The vertical singlet–triplet gap of heptazine, by partitioning

Heptazine, C₆H₃N₇, has the SMILES C1=NC2=NC=NC3=NC=NC(=N1)N23, whose order numbers its heavy atoms. It is held planar, with these (y, z) in Å and their images under y → −y: C1 (2.27, 1.31), N2 (2.37, −0.02), C3 (1.22, −0.70), N4 (1.20, −2.04), C5 (0, −2.62), N10 (−1.17, 2.06), C11 (0, 1.41), N13 (0, 0). Hydrogens lie on the outer bisectors, with C–H = 1.09 Å. Ĥ is the Coulomb Hamiltonian of 6 of its 14 valence π electrons (82 electrons in all are frozen) in 9 orbitals: π₅² π₆² π₇² of Hartree–Fock (RHF) in 6-31G, and the 6 virtual π combinations closest to the STO-3G space. Its rounded integrals define a finite-basis problem, not the continuum one. Energies are in mEh, with totals counted from E(RHF) = −609.744 Eh. The Fock levels are π₅ −483, π₆ −483, π₇ −350, π₈ 51, π₉ 102, π₁₀ 102, π₁₁ 271 (18% each on C1 and C9), π₁₂ 272 (24% on C5) and π₁₃ 377 (11% each on C3 and C7). Percentages are uncertified weights of orbitals on atoms and, below, of vectors in excitations i → a of the RHF determinant (only the largest are listed). The active orbitals are then relaxed to minimize the mean energy of the two states below (CASSCF), and keep their names.

Bound G = E(triplet) − E(singlet) between the lowest states of each spin in these orbitals (labels in C₂v), from growing sets of perturbatively selected configurations. Bounds are rounded outwards. Widths are taken from the printed bounds; other table entries, intermediate steps and diagnostics use unrounded values.

As an exception, the bounds on G come from the printed bounds on the two energies. The Ritz bound U is rounded up.

Each set starts from the heaviest configuration in its spin's lowest state, as found by an untimed diagonalization. The kept configurations give a Ritz bound U, with residual r. Replacing Ĥ's block among the others by anything smaller gives a lower bound, as a small Schur complement. Two choices are a flat floor q, and a scaled diagonal U + κ(D − U), with D each configuration's mean energy. The best q and κ are found from that whole block, and proved by Cholesky factorizations. For small r, the scaled bound is usually about U − e₂/κ, where e₂ = Σr²/(D − U) is the second-order correction.

The singlet (1280 ¹A₁ states) starts from RHF's occupations. Its largest second-order terms are 3.67 (π₇² → π₁₀²), 3.61 (π₇² → π₉²) and 2.82 (π₆ π₇ → π₁₂ π₁₃). With a residual norm of 207.74 and q = 182, the flat bound is 91.79 − √(90.21² + 207.74²) ≈ −134.7.
kept | ms | U | ‖r‖ | q | flat bound | e₂ | κ | scaled bound | state that limits κ
1 | 940 | 1.6 | 208 | 182 | −134.7 | 52.0 | 0.41 | −95.8 | 41% π₇ → π₁₀
7 | 1200 | −10.2 | 189 | 185 | −126.7 | 38.7 | 0.43 | −85.9 | 39% π₇ → π₁₀
24 | 670 | −31.0 | 141 | 187 | −116.2 | 19.3 | 0.46 | −73.2 | 38% π₇ → π₁₀
86 | 700 | −46.6 | 60.8 | 226 | −63.8 | 2.59 | 0.55 | −51.9 | 21% π₇² → π₈ π₉
240 | 970 | −48.6 | 34.4 | 275 | −53.0 | 0.699 | 0.64 | −49.8 | 28% π₅ → π₈
577 | 2000 | −49.26 | 12.4 | 300 | −49.78 | 0.0837 | 0.72 | −49.39 | 48% π₅ → π₈
With 240 kept, the scaled bound is 0.45 under the uncertified −49.346, and the flat one 3.7. Plain U − e₂ is no bound: with 7 kept it gives −48.9, above that −49.346.

The triplet (1716 ³B₂ states) starts from π₇ → π₈. Left outside is a state that is 87% π₇ → π₉, too low for a useful κ. With a residual norm of 212.93 and q = 121, the flat bound is 134.35 − √(13.35² + 212.93²) ≈ −79.0.
kept | ms | U | ‖r‖ | q | flat bound | e₂ | κ | scaled bound | state that limits κ
1 | 1200 | 147.8 | 213 | 121 | −79.0 | – | – | – | 87% π₇ → π₉
8 | 1100 | 121.1 | 182 | 121 | −63.5 | – | – | – | 87% π₇ → π₉
30 | 2200 | 99.2 | 136 | 130 | −33.6 | 20.3 | 0.19 | 20.0 | 83% π₇ → π₉
109 | 2100 | 83.2 | 75.8 | 134 | −12.0 | 5.39 | 0.28 | 62.0 | 82% π₇ → π₉
312 | 2200 | 78.7 | 42.6 | 340 | 64.0 | 1.31 | 0.65 | 76.4 | 12% π₆² → π₉ π₁₁
774 | 4300 | 77.41 | 15.6 | 349 | 76.35 | 0.151 | 0.72 | 77.18 | 58% π₇ → π₁₂
With 312 kept, the scaled bound is 0.85 under the uncertified 77.252, and the flat one 13. Plain U − e₂ is no bound: with 30 kept it gives 78.9, above that 77.252. Ignoring the signs outside the kept 312, as Gershgorin's discs do, would cut κ from 0.65 to −0.70.

Factorizations show that no other symmetry of either spin in this space falls below its bound. Row by row, with the better lower bound, G lies in [−80.6, 243.6], [−53.3, 207.0], [51.0, 172.4], [108.6, 135.1], [125.0, 128.5] and [126.44, 126.80]. The last is [3.4406, 3.4505] eV, with a width of 0.28% of the uncertified |G| = 126.6 mEh. In this space the singlet is lower, as row 3 is the first to show.